Weighted clusters for the spin-1/2 Heisenberg model on the triangle-decorated Union Jack lattice, J = (1, 1, 1, 1, 1)

Spins 1/2 sit on the infinite Union Jack lattice with an extra site joined to both ends of every bond. Its 2D cell has eight sites (A, B, C1, C2, D1 to D4), and A(1,0) is A shifted by (1,0) cells. Each cell's 18 bonds form five symmetry classes:
class 1, J₁ = 1: A–A(1,0), A–A(0,1) (original bonds, making a connected net)
class 2, J₂ = 1: A–C1, A–C1(−1,0), A–C2, A–C2(0,1) (making a connected net)
class 3, J₃ = 1: A–B, A–B(−1,0), A–B(0,1), A–B(−1,1) (original bonds, making a connected net)
class 4, J₄ = 1: A–D1, A–D2, A–D3, A–D4(−1,0) (making four-arm stars)
class 5, J₅ = 1: B–D1, B–D2(0,−1), B–D3(1,−1), B–D4 (making four-arm stars)
H = Σ J Sᵢ·Sⱼ counts each bond once, with ħ = 1. Bound the ground-state energy per site, e.

Bounds are rounded outwards (lower ones down, upper ones up). Unless stated otherwise, gaps and percentages come from the printed numbers.

Let c₁, c₂, c₃, c₄, c₅ be the means of ⟨S·S⟩ over each class. Then e = 0.25 c₁ + 0.5 c₂ + 0.5 c₃ + 0.5 c₄ + 0.5 c₅. Adding angular momenta shows c₁ + 2c₂ ≥ −3/4 on a triangle (A, C1, A(1,0)) and c₃ + c₄ + c₅ ≥ −3/4 on a triangle (A, B, D1). Multiplying by 0.25 and 0.5 and summing gives e ≥ −0.5625.

Any state bounds e from above. These repeat a unit along the given cell vectors, perhaps with commuting or disjoint gates on top, so that interval arithmetic can evaluate them on the infinite lattice.
optimized unit | repeated by | e ≤
16 unentangled spins | (1,1) (1,−1) | −0.2812
16 spins with 36 commuting gates exp(−iθSᶻSᶻ), one a bond, in local axes | (1,1) (1,−1) | −0.3618
one 16-site cluster | (1,1) (1,−1) | −0.3642
one 16-site cluster joined by three 4-site gates | (1,1) (1,−1) | −0.3905

For Anderson's cluster bound, spread one cell's total couplings, 2 for c₁, 4 for c₂, 4 for c₃, 4 for c₄ and 4 for c₅, over the matching terms in a cluster, to make an operator W. Averaged over its symmetry copies, ⟨W⟩ = 8e in the ground state, so e ≥ λ/8 for its lowest eigenvalue λ. The weights can be tuned, and other terms added with weights that cancel over equivalent places, since neither changes that average. These are five of 38 clusters tried with tuned weights, each the best trade-off of bound and simplicity in its size range, except IV, picked as a weaker contrast:
I, D1 with its two neighbours and five further sites: D1, A, B, D3(1,−1), A(1,0), A(0,−1), C1, C2
II, a class-5 bond with six of its seven neighbours and two further sites: B, D1, A, D3(1,−1), A(1,0), A(0,−1), D4, D2(0,−1), C1, C2
III, B with its eight neighbours and four further sites: B, A, A(1,0), A(0,−1), A(1,−1), D1, D4, D2(0,−1), D3(1,−1), C1, C2, C1(0,−1), C2(1,0)
IV, C1 with its two neighbours and ten further sites: C1, A, A(1,0), B, B(0,1), D1, D2, D4, D3(1,0), A(0,1), A(0,−1), A(1,1), A(1,−1)
V, B with its eight neighbours and five further sites: B, D1, A, A(1,0), A(0,−1), A(1,−1), D3(1,−1), D4, D2(0,−1), C1(0,−1), C2(1,0), C1, C2, D3

The table has certified lower bounds on e, with the number of free weights in brackets. The gap is from a row's best bound to the best trial state's energy, relative to that energy's magnitude, 0.3905.
cluster | sites | bonds by class | equal weights | tuned weights | added pair terms | added four-site terms | gap | seconds
I | 8 | 2+4+3+1+2 | −0.7873 | −0.5389 (3) | −0.5386 (4) | −0.5376 (8) | 38% | 0.2
II | 10 | 2+4+3+3+4 | −0.5626 | −0.5054 (5) | −0.5008 (12) | −0.4965 (115) | 27% | 2
III | 13 | 4+8+4+4+4 | −0.4959 | none free | none free | none free | 27% | 0.2
IV | 13 | 7+2+8+4+4 | −0.6477 | −0.5281 (3) | −0.5265 (4) | not run | 35% | 0.7
V | 14 | 4+8+4+5+4 | −0.4956 | −0.4736 (11) | −0.4720 (31) | not run | 21% | 4
On V, tuned weights close 21% of the gap from −0.4956 and added pair terms 1.5%. The 10 sites of II beat the 13 of IV by 0.03.

Number the sites of V from 1 to 14. Each row's terms share its weight evenly.
for | terms | equal weight | mean in a ground state of that W | tuned weight
c₁ | 3–4, 3–5 | 1 | 0.001 | 1.77
c₁ | 4–6, 5–6 | 1 | 0.024 | 0.23
c₂ | 3–12, 3–13 | 1 | −0.134 | 2.614
c₂ | 4–11, 5–10 | 1 | −0.285 | 0.167
c₂ | 4–12, 5–13 | 1 | −0.445 | 1.037
c₂ | 6–10, 6–11 | 1 | −0.341 | 0.182
c₃ | 1–3 | 1 | −0.038 | 1.801
c₃ | 1–4, 1–5 | 2 | −0.004 | 1.566
c₃ | 1–6 | 1 | 0.005 | 0.633
c₄ | 2–3 | 0.8 | −0.141 | 1.869
c₄ | 3–14 | 0.8 | −0.645 | 0.913
c₄ | 4–8, 5–9 | 1.6 | −0.375 | 0.853
c₄ | 6–7 | 0.8 | −0.421 | 0.365
c₅ | 1–2 | 1 | −0.425 | 1.516
c₅ | 1–7 | 1 | −0.233 | 0.784
c₅ | 1–8, 1–9 | 2 | −0.260 | 1.7
Equal weights let c₄ be −0.645 on 3–14 but −0.141 on the equivalent 2–3. Tuning gives these two terms the weights 0.91 and 1.9, and both means become −0.337 in a mixture of the tuned W's lowest states. For total Sᶻ = 0, 1, 2, 3, 4, W's lowest levels are −3.7885, −3.7885, −3.7885, −3.7644, −3.6734, and no other sector goes below the least of them. With these rounded weights, interval Cholesky factorization proves W ≥ −3.7886, so e ≥ −0.4736.

That optimum still tells apart operators that the lattice makes equivalent. Added terms equalize the sets (a) and (b) in turn, each the best of up to four tried, using six of the 20 further free weights.
set | added terms | mean just before its turn | weight
(a) | S·S on 2–12, 2–13 | 0.146 | 0.46
(a) | S·S on 7–10, 7–11 | 0.062 | −0.16
(a) | S·S on 8–11, 9–10 | 0.069 | −0.11
(a) | S·S on 8–12, 9–13 | 0.110 | −0.19
(b) | S·S on 2–4, 2–5 | −0.012 | 0.13
(b) | S·S on 3–8, 3–9 | −0.029 | −0.02
(b) | S·S on 4–7, 5–7 | −0.045 | −0.06
(b) | S·S on 6–8, 6–9 | −0.041 | −0.05
The 16 earlier weights are now 1.77, 0.23, 2.7, 0.21, 0.89, 0.2, 1.69, 1.61, 0.7, 1.85, 0.92, 0.86, 0.37, 1.33, 0.84, 1.83. With this rounding, W ≥ −3.7790, so e ≥ −0.4724, a gain of 0.0012. With unrounded weights, the two steps bring 81% and 19% of the gain. The table's −0.4720 comes from a separate certificate, with all 31 free weights tuned to seven decimals.

The best lower bound is the table's entry for V with added pair terms, whose certificate isn't printed. So −0.4720 ≤ e ≤ −0.3905, which is 0.1093 to 0.1908 below the unentangled state's −0.2812.
uncertified mean | optimum of cluster V | best trial state | difference × coefficient in e
c₁ | 0.0189 | 0.0885 | 0.0174
c₂ | −0.3150 | −0.2867 | 0.0142
c₃ | −0.0152 | 0.0423 | 0.0288
c₄ | −0.3331 | −0.2391 | 0.0470
c₅ | −0.2900 | −0.3419 | −0.0260
The last column adds up to 0.0814, which differs from cluster V's gap of 0.0815 owing to rounding.

Reusing cluster III, without added terms, at other values of J₃ gives these bounds, beside some of its uncertified means:
J₃ | e ≥ | c₃
0.25 | −0.5394 | 0.15
0.5 | −0.5216 | 0.13
0.75 | −0.5066 | 0.11
1.25 | −0.4996 | −0.19
1.5 | −0.5260 | −0.23
2 | −0.5970 | −0.32
Used as a trial state at another J₃, the original ground state has energy e + (0.5 c₃)(J₃ − 1), which can't be below that row's bound. Since e ≤ −0.3905, J₃ = 2 gives c₃ ≥ (−0.5970 + 0.3905)/0.5 ≥ −0.413.